Bounds on ground-state correlations in the ionic t–V model on the two-leg ladder at n = 1/2

Spinless fermions move on an infinite one-dimensional lattice with sites A, B, C and D in each cell. Each cell's bonds, with the far end's cell offset in brackets, are of two types:
  α (legs): A–C, B–D, C–A(1), D–B(1)
  β (rungs): A–B, C–D
Each site has three bonds.

  H = Σ_bonds [−t T_ij + V q_i q_j] + Σ_sites ε q_i,

with T_ij = c†_i c_j + h.c. and q_i = n_i − ½. Here t = 1 and V = 1.5; ε = −2 on A and D; ε = 2 on B and C. There are n = 1/2 fermions per site, or 2 per cell, and e is the ground-state energy per site. What can be proved about ⟨q(A0)⟩ and ⟨T(A0,B0)⟩ and about other local means, in any ground state averaged over the translations and point symmetries of H? Sites are named by position, so B1 is site B of cell 1.

Bounds and proved ranges are rounded outwards (lower ends down, upper ends up). Percentages come from the printed numbers.

Averaging also over the particle–hole symmetry changes none of the means bounded here. The state's expectation values (moments) have the given density, and obey four more kinds of constraint. Minimizing and maximizing a mean over all symmetric moments that do so is a semidefinite program, whose dual certifies the range.

Positivity: ⟨O†O⟩ ≥ 0 for every O on one bond, and for all linear combinations of the following. Operators are taken from windows: those of radius 0 to 7, counted in bonds, around the site B0 hold 1, 4, 8, 12, 16, 20, 24 and 28 sites. The largest supplies c_i. That of radius 6 supplies n_i; c†_i c_j; c_i c_j; q_i c_j. Here a pair i, j is a bond. Adjoints are included. Positivity is also imposed for all O on the sites A0 B0 C0 D0 A1 B1. These involve 496 moments and give e ≥ −1.756950.

Energy: a ground state lies below every trial state. Uncorrelated sites, filled at random so as to minimize just the on-site terms, have energy −1.5625. A Hartree–Fock state with about equal densities on equivalent sites gives e ≤ −1.756690. A matrix-product state of bond dimension 16 gives e ≤ −1.756865. So the moments' energy is held below −1.756865.

Stationarity: ⟨[H, O]⟩ = 0 for every number-conserving O. A search among O of low degree gave 16 independent equations with no new moments, raising the bound to −1.756949. Examples follow.
O = c†_i c_j − h.c., with i = C1, j = A1, gives after merging equivalent terms
  −2⟨q(A1)⟩ + 2⟨q(B1)⟩ + 4⟨T(A1,C1)⟩ − ⟨T(A1,D1)⟩ + ⟨T(B1,C1)⟩ − ⟨T(A1,A2)⟩ + ⟨T(C0,C1)⟩ − 1.5⟨q(B1) T(A1,C1)⟩ + 1.5⟨q(D1) T(A1,C1)⟩ + 1.5⟨q(A1) T(C1,A2)⟩ − 1.5⟨q(C0) T(A1,C1)⟩ = 0.
From the best trial state's unrounded means these terms are about −0.9063, −0.9063, 0.9654, 0.0568, 0.0568, 0.0261, 0.0261, 0.1731, 0.1731, 0.1676 and 0.1676, which cancel to four decimals. Without stationarity, the moments found at the lowest and highest ⟨q(A0)⟩ make it 0.04 and −0.04.
O = c†_i c_j − h.c., with i = B0, j = A0, gives after merging equivalent terms
  −2⟨q(A0)⟩ + 2⟨q(B0)⟩ + 4⟨T(A0,B0)⟩ − 2⟨T(A0,D0)⟩ + 2⟨T(B0,C0)⟩ − 3⟨q(C0) T(A0,B0)⟩ + 3⟨q(D0) T(A0,B0)⟩ = 0.
From the best trial state's unrounded means these terms are about −0.906, −0.906, 0.920, 0.114, 0.114, 0.332 and 0.332, which cancel to three decimals. Without stationarity, the moments found at the lowest and highest ⟨q(A0)⟩ make it 0.04 and −0.04.

Stability: the state is a ground state of H − μN for some chemical potential μ, so ⟨O†[H − μN, O]⟩ ≥ 0. This is imposed for linear combinations of one-site operators from the window of radius 6. Particle–hole symmetry allows μ = 0, so they may add or remove particles. For Hermitian O it is the sum rule ⟨[O, [H, O]]⟩ ≥ 0:
  O = q(A0) gives ⟨T(A0,B0)⟩ + 2⟨T(A0,C0)⟩ ≥ 0.

The table has the proved ranges as constraints are added, and then as some are weakened again.
constraints | ⟨q(A0)⟩ | ⟨T(A0,B0)⟩ | seconds
single bonds and energy | −0.1279 to 0.4954 | −0.4397 to 1.0000 | <0.1
positivity and energy | 0.4510 to 0.4550 | 0.2213 to 0.2390 | 6
+ stationarity | 0.4529 to 0.4532 | 0.2297 to 0.2304 | 5
+ stability | 0.4529 to 0.4532 | 0.2297 to 0.2304 | 5
no energy ceiling | 0.4438 to 0.4533 | 0.2261 to 0.2314 | 5
no energy ceiling and no stability | −0.3147 to 0.4533 | −0.6049 to 0.5660 | 4

With all constraints, the proved ranges are these, beside uncertified values.
mean | bonds apart | proved range | best trial state | mean field
⟨q(A0)⟩ | 0 | 0.4529 to 0.4532 | 0.4531 | 0.4533
⟨T(A0,B0)⟩ | 1 | 0.2297 to 0.2304 | 0.2301 | 0.2300
⟨T(A0,C0)⟩ | 1 | 0.2411 to 0.2419 | 0.2414 | 0.2409
⟨q(A0) q(B0)⟩ | 1 | −0.2189 to −0.2185 | −0.2187 | −0.2187
⟨q(A0) q(C0)⟩ | 1 | −0.2202 to −0.2200 | −0.2201 | −0.2200

The ranges prove, for instance, ⟨T(A0,C0)⟩ > ⟨T(A0,B0)⟩ and ⟨q(A0) q(B0)⟩ > ⟨q(A0) q(C0)⟩. They exclude the mean-field value of ⟨q(A0)⟩ and ⟨T(A0,C0)⟩. The energy itself is known to 0.043% of the 0.194365 gained over the uncorrelated sites: −1.756949 ≤ e ≤ −1.756865.